The dipole moment μ_z of 2,5-diketopiperazine from energy bounds alone

2,5-Diketopiperazine, C₄H₆N₂O₂, has the SMILES O=C1CNC(=O)CN1, whose order numbers its heavy atoms. The conformer taken has these (x, y, z) in Å and their images under (x, y) → (−x, −y): O1 (−0.05, −2.69, −0.23), C2 (−0.01, −1.47, −0.11), C3 (−1.28, −0.67, 0.13), N4 (−1.15, 0.75, −0.17), H on C3 (−1.59, −0.84, 1.17), H on C3 (−2.06, −1.10, −0.51), H on N4 (−1.99, 1.31, −0.29). Ĥ is the Coulomb Hamiltonian of 8 electrons (52 more are frozen) in 8 orbitals: 14b² 14a² 15a² 15b² of Hartree–Fock (RHF) in cc-pVDZ, and the span of their 4 most occupied MP2 natural virtuals. Its rounded integrals define a finite-basis problem, not the continuum one. Energies are in mEh, with totals counted from E(RHF) = −413.650 Eh. The Fock levels are 14b −439, 14a −439, 15a −412, 15b −394, 16a 370, 16b 390, 17a 834 and 17b 935. Percentages are uncertified weights of vectors in excitations i → a of the RHF determinant (only the largest are listed).

ψ is the lowest of 900 ¹A states (in C₂), and A is the dipole moment μ_z, Σqz over all charges q, about the centre of nuclear charge (in D). Operators are projected on these states. Enclose ⟨A⟩ in ψ from the concavity of the lowest energy of Ĥ + λA, using a sharp floor under the second level and these trial states, found anew at each λ in fixed orbitals: configuration interaction truncated by excitation rank. Bounds are rounded outwards. Widths are taken from the printed bounds; other table entries, intermediate steps and diagnostics use unrounded values.

As exceptions, the worked example's bounds on ⟨A⟩, its δ, each λ* and ratios quoted in the text come from the printed numbers. The Ritz bound U is rounded up, and Temple's L down.

Shell by shell, RHF gives −1.5511 (frozen electrons) + 2×0.5095 (14b) + 2×0.4078 (14a) + 2×0.1685 (15a) + 2×0.2112 (15b) ≈ 1.043. A's spectrum lies between A₋ = −1.37 and A₊ = 3.86. With ψ as a trial state, the lowest ¹A level of Ĥ + λ(A − 1.04) obeys E₀(λ) ≤ E₀(0) + λ(⟨A⟩ − 1.04). So ⟨A⟩ is enclosed by a Ritz bound U ≥ E₀(0) and Temple's L = E − σ²/(β − E) ≤ E₀(±λ), where E and σ are a trial state's mean energy and spread. β is the second level (at λ = 0, 43% 14a → 16a) rounded down, and is proved by an untimed Cholesky factorization after lifting the lowest state. λ is in mEh per D.

CISDT (289 functions) has U = −51.23. At λ = 100, L = −59.455 − 61.503²/(351 + 59.455) ≈ −68.68, so ⟨A⟩ ≥ 1.04 + (−68.68 + 51.23)/100 ≈ 0.86. At λ = −100, L = −60.649 − 62.505²/(363 + 60.649) ≈ −69.88, so ⟨A⟩ ≤ 1.04 + (−51.23 + 69.88)/100 ≈ 1.23.
λ | E | σ | β | L | ⟨A⟩
−500 | −263.94 | 77.8 | 145 | −278.76 | ≤ 1.50
−200 | −87.25 | 62.5 | 345 | −96.29 | ≤ 1.27
−100 | −60.65 | 62.5 | 363 | −69.88 | ≤ 1.23
−50 | −53.76 | 62.6 | 365 | −63.11 | ≤ 1.28
−20 | −51.72 | 62.5 | 365 | −61.10 | ≤ 1.54
0 | −51.23 | 62.4 | 364 | −60.63 | –
20 | −51.46 | 62.3 | 363 | −60.84 | ≥ 0.55
50 | −53.12 | 62.1 | 359 | −62.48 | ≥ 0.81
100 | −59.46 | 61.5 | 351 | −68.68 | ≥ 0.86
200 | −85.41 | 60.1 | 320 | −94.31 | ≥ 0.82
500 | −265.26 | 70.5 | 129 | −277.89 | ≥ 0.58

Summed over excited states, the uncertified curvature −E₀″(0) is χ = 2×0.522²/417 (43% 14a → 16a) + 2×0.156²/621 (41% 15b → 16b) + 2×0.258²/625 (50% 14b → 16b) + 2×0.197²/1051 (57% 14a → 17a) + … ≈ 0.00176. If the uncertainty δ = U − L(0) = 9.40 and χ stayed constant, ±λ would give a width of 2δ/λ + χλ, which is least, 0.36, at λ* = √(18.80/0.00176) ≈ 100. Of the actual 0.37, rounding aside, about 49% comes from curvature, 44% from the errors of L and the rest from the error of U.

For each trial space, trying round λ in a range set by λ*, the excitation gap and A's spread, and with the width in units of 0.00379, the distance from RHF's 1.04297 to the uncertified true 1.04676:
trial | dimension | ms each | δ | λ* | best λ tried | lower | upper | width
RHF | 1 | <0.1 | 250 | 530 | ±200 | −0.7 | 2.7 | 900
CISD | 81 | 0.7 | 10 | 110 | ±100 | 0.82 | 1.26 | 120
CISDT | 289 | 5 | 9.4 | 100 | ±100 | 0.86 | 1.23 | 98
CISDTQ | 611 | 25 | 0.16 | 13 | ±10 | 1.022 | 1.072 | 13
CISDTQ5 | 819 | 67 | 0.12 | 12 | ±10 | 1.025 | 1.068 | 11
CISDTQ56 | 891 | 79 | 0.00076 | 0.93 | ±1 | 1.0451 | 1.0484 | 0.87

From CISDT to CISDTQ56, δ shrinks 12000-fold and the width 110-fold. The RHF value, 1.04297, is first excluded by CISDTQ56, and that proves that correlation in this space raises ⟨A⟩ by 0.0021 to 0.0055 D. ⟨A⟩ is positive, as CISD is the first to prove. Of the uncertified shift, 0.00379, changes of occupation (chiefly 14b −0.014, 15a −0.017, 15b −0.021, 16a +0.021 and 16b +0.020) supply 0.00406. The other −0.00027 is off-diagonal, A_pq times the density matrix, with its largest terms from 15b–16b (2×0.247×0.0235 ≈ 0.012), 15a–16a (2×0.229×(−0.0243) ≈ −0.011) and 14a–16a (2×0.270×0.00886 ≈ 0.0048).